A quantum dot of 18 unit cubes in three layers

Layer 1:
· · · A · ·
· B C D · ·
· E F G H ·
I J · · K ·
· · · · L ·

Layer 2:
· · · M · ·
· · · N · ·
· · · O P Q
· · · · · ·
· · · · · ·

Layer 3:
· · · · · ·
· · · · · ·
· · · R · ·
· · · · · ·
· · · · · ·

Layers are stacked along z, with x to the right and y up the page. Bound the lowest eigenvalue λ of the continuum −∇² in the union of A to R, with ψ = 0 on its surface. How much does λ rise when one cube is removed?

Bounds, including those on each rise, are rounded outwards (lower ones down, upper ones up). Gaps and rises come from the printed bounds.

Enlarging the dot lowers λ, so the enclosing 6×5×3 box gives λ ≥ π²(1/36 + 1/25 + 1/9) ≥ 1.765. The ball of the same volume 18, with a radius just under 1.6258, lies lower too (Faber–Krahn), so λ ≥ π²/1.6258² ≥ 3.733. Along a wall-to-wall chord of length ℓ, the kinetic energy is at least π²/ℓ² per unit probability. Summed over the axis-parallel chords through a point, 1/ℓ² is 1/16 + 1/9 + 1/9 = 41/144 in G; 1/9 + 1/9 + 1/9 = 1/3 in O; 1/16 + 1/9 + 1/4 = 61/144 in H; 1/9 + 1/9 + 1/4 = 17/36 in D; 1/16 + 1/9 + 1 = 169/144 in E; 1/9 + 1/9 + 1 = 11/9 in B; and no less in A, C, F, I, J, K, L, M, N, P, Q and R. So λ ≥ 41π²/144 ≥ 2.810.

A plane section, which costs at least its own lowest level (certified separately), can replace two of the chords. Each cube then pays for its section and for the chord normal to it.

normal | sections and their lower bounds | a cheapest cube | λ ≥
x | ADGMNOR 3.47; HKLP 9.35; BEJ 10.96; CF 12.33; I, Q 19.73 | G: 3.47 + π²/16 | 4.08
y | EFGHOPQR 4.29; BCDN 9.35; AM, IJ 12.33; K, L 19.73 | E: 4.29 + π²/9 | 5.38
z | ABCDEFGHIJKL 3.32; MNOPQ 9.18; R 19.73 | G: 3.32 + π²/9 | 4.41

The inscribed 1×3×2 box ADGMNO gives λ ≤ 49π²/36 ≤ 13.44. A better trial state mixes the normalized ground states of three boxes, each extended by zero: u₁ on ADGMNO (1×3×2, level 13.44), u₂ on BCDEFG (3×2×1, level 13.44) and u₃ on GHOP (2×1×2, level 14.81). Where they overlap, (∫uᵢuⱼ, ∫∇uᵢ·∇uⱼ) is (0.174, 0.812) for u₁u₂; (0.214, 1.30) for u₁u₃; (0.0671, 0.0973) for u₂u₃. These are rounded to the safe side, and ψ = 10u₁ + 9u₂ + 6u₃ has ∫ψ² ≥ 281.2468 and ∫|∇ψ|² ≤ 3278.4684, so λ ≤ 11.66.

Hersch's method gives each shared face its own number p, and adds p∫ψ² over that face to the energy on one side and −p∫ψ² on the other, which changes nothing in total. Each cube then separates into intervals with these Robin coefficients at their ends (∞ at walls), and λ is at least the lowest cube's level. The table gives each interval's two coefficients and its ground state, with rounded constants and coordinates measured within the cube, and adds up the exact levels, each rounded down.

cube | x ends: ground state | y | z | level ≥
A | (∞, ∞): sin(πx) | (−2.1, ∞): sinh(2.03(1−y)) | (∞, 0.6): sin(1.88z) | 9.86 − 4.12 + 3.53 = 9.27
B | (∞, −1.8): sinh(1.68x) | (0, ∞): cos(πy/2) | (∞, ∞): sin(πz) | −2.82 + 2.46 + 9.86 = 9.50
C | (1.8, −1.8): exp(1.8x) | (0.2, ∞): sin(1.69(1−y)) | (∞, ∞): sin(πz) | −3.24 + 2.85 + 9.86 = 9.47
D | (1.8, ∞): sin(2.25(1−x)) | (−0.6, 2.1): sin(0.399(1−y) + 0.19) | (∞, 0.9): sin(1.99z) | 5.04 + 0.15 + 3.97 = 9.16
E | (∞, −1.6): sinh(1.43x) | (2.6, 0): cos(1.15(1−y)) | (∞, ∞): sin(πz) | −2.04 + 1.33 + 9.86 = 9.15
F | (1.6, −1.6): exp(1.6x) | (∞, −0.2): sin(1.43y) | (∞, ∞): sin(πz) | −2.56 + 2.05 + 9.86 = 9.35
G | (1.6, 1): cos(1.44x − 0.84) | (∞, 0.6): sin(1.88y) | (∞, 0.6): sin(1.88z) | 2.08 + 3.53 + 3.53 = 9.14
H | (−1, ∞): (1−x) | (3.2, ∞): sin(2.48(1−y)) | (∞, 0.3): sin(1.74z) | 6.15 + 3.03 = 9.18
I | (∞, −3.2): sinh(3.19x) | (∞, ∞): sin(πy) | (∞, ∞): sin(πz) | −10.18 + 9.86 + 9.86 = 9.54
J | (3.2, ∞): sin(2.48(1−x)) | (∞, −2.6): sinh(2.57y) | (∞, ∞): sin(πz) | 6.15 − 6.61 + 9.86 = 9.40
K | (∞, ∞): sin(πx) | (3.2, −3.2): exp(3.2y) | (∞, ∞): sin(πz) | 9.86 − 10.24 + 9.86 = 9.48
L | (∞, ∞): sin(πx) | (∞, −3.2): sinh(3.19y) | (∞, ∞): sin(πz) | 9.86 − 10.18 + 9.86 = 9.54
M | (∞, ∞): sin(πx) | (−1.5, ∞): sinh(1.29(1−y)) | (−0.6, ∞): sin(1.05(1−z)) | 9.86 − 1.66 + 1.10 = 9.30
N | (∞, ∞): sin(πx) | (−1, 1.5): sinh(0.929(1−y) + 0.72) | (−0.9, ∞): sin(0.542(1−z)) | 9.86 − 0.87 + 0.29 = 9.28
O | (∞, 1.6): sin(2.20x) | (∞, 1): sin(2.03y) | (−0.6, 3.2): sin(0.600(1−z) + 0.19) | 4.83 + 4.11 + 0.36 = 9.30
P | (−1.6, 3.2): sinh(1.55(1−x) + 0.53) | (∞, ∞): sin(πy) | (−0.3, ∞): sin(1.35(1−z)) | −2.41 + 9.86 + 1.82 = 9.27
Q | (−3.2, ∞): sinh(3.19(1−x)) | (∞, ∞): sin(πy) | (∞, ∞): sin(πz) | −10.18 + 9.86 + 9.86 = 9.54
R | (∞, ∞): sin(πx) | (∞, ∞): sin(πy) | (−3.2, ∞): sinh(3.19(1−z)) | 9.86 + 9.86 − 10.18 = 9.54

Hence λ ≥ 9.14, set by G, which beats the planes' 5.38. Subdividing tightens this. Each row below uses the optimal p on its grid for the lower bound, and Rayleigh–Ritz with piecewise triquadratic functions for the upper one. Graded parts grow as 1:3:5 from both ends.

parts per side | numbers p | functions | lower | upper | gap/upper | time
1 | 22 | 45 | 9.24 | 10.69 | 14% | 10 ms
2 equal | 304 | 699 | 9.63 | 10.48 | 8.1% | 50 ms
4 equal | 2944 | 7287 | 9.99 | 10.39 | 3.8% | 0.5 s
4 graded | 2944 | 7287 | 10.08 | 10.37 | 2.8% | 0.6 s
6 graded | 10512 | 26675 | 10.20 | 10.35 | 1.4% | 5.5 s

Removing a cube can only raise λ. The same method encloses the new level, here for seven of the cubes, favouring the well-occupied ones, beside the (uncertified) probability that each held before. Rises are measured from [10.20, 10.35].

removed | probability | lower | upper | rise
C | 5.0% | 10.91 | 11.20 | 5.4% to 9.9%
D | 22% | 12.65 | 12.96 | 22% to 28%
G | 29% | 13.42 | 13.68 | 29% to 35%
M | 0.8% | 10.23 | 10.54 | at most 3.4%
N | 10% | 11.99 | 12.26 | 15% to 21%
O, which cuts off R | 18% | 12.20 | 12.43 | 17% to 22%
P, which cuts off Q | 4.0% | 10.80 | 11.04 | 4.3% to 8.3%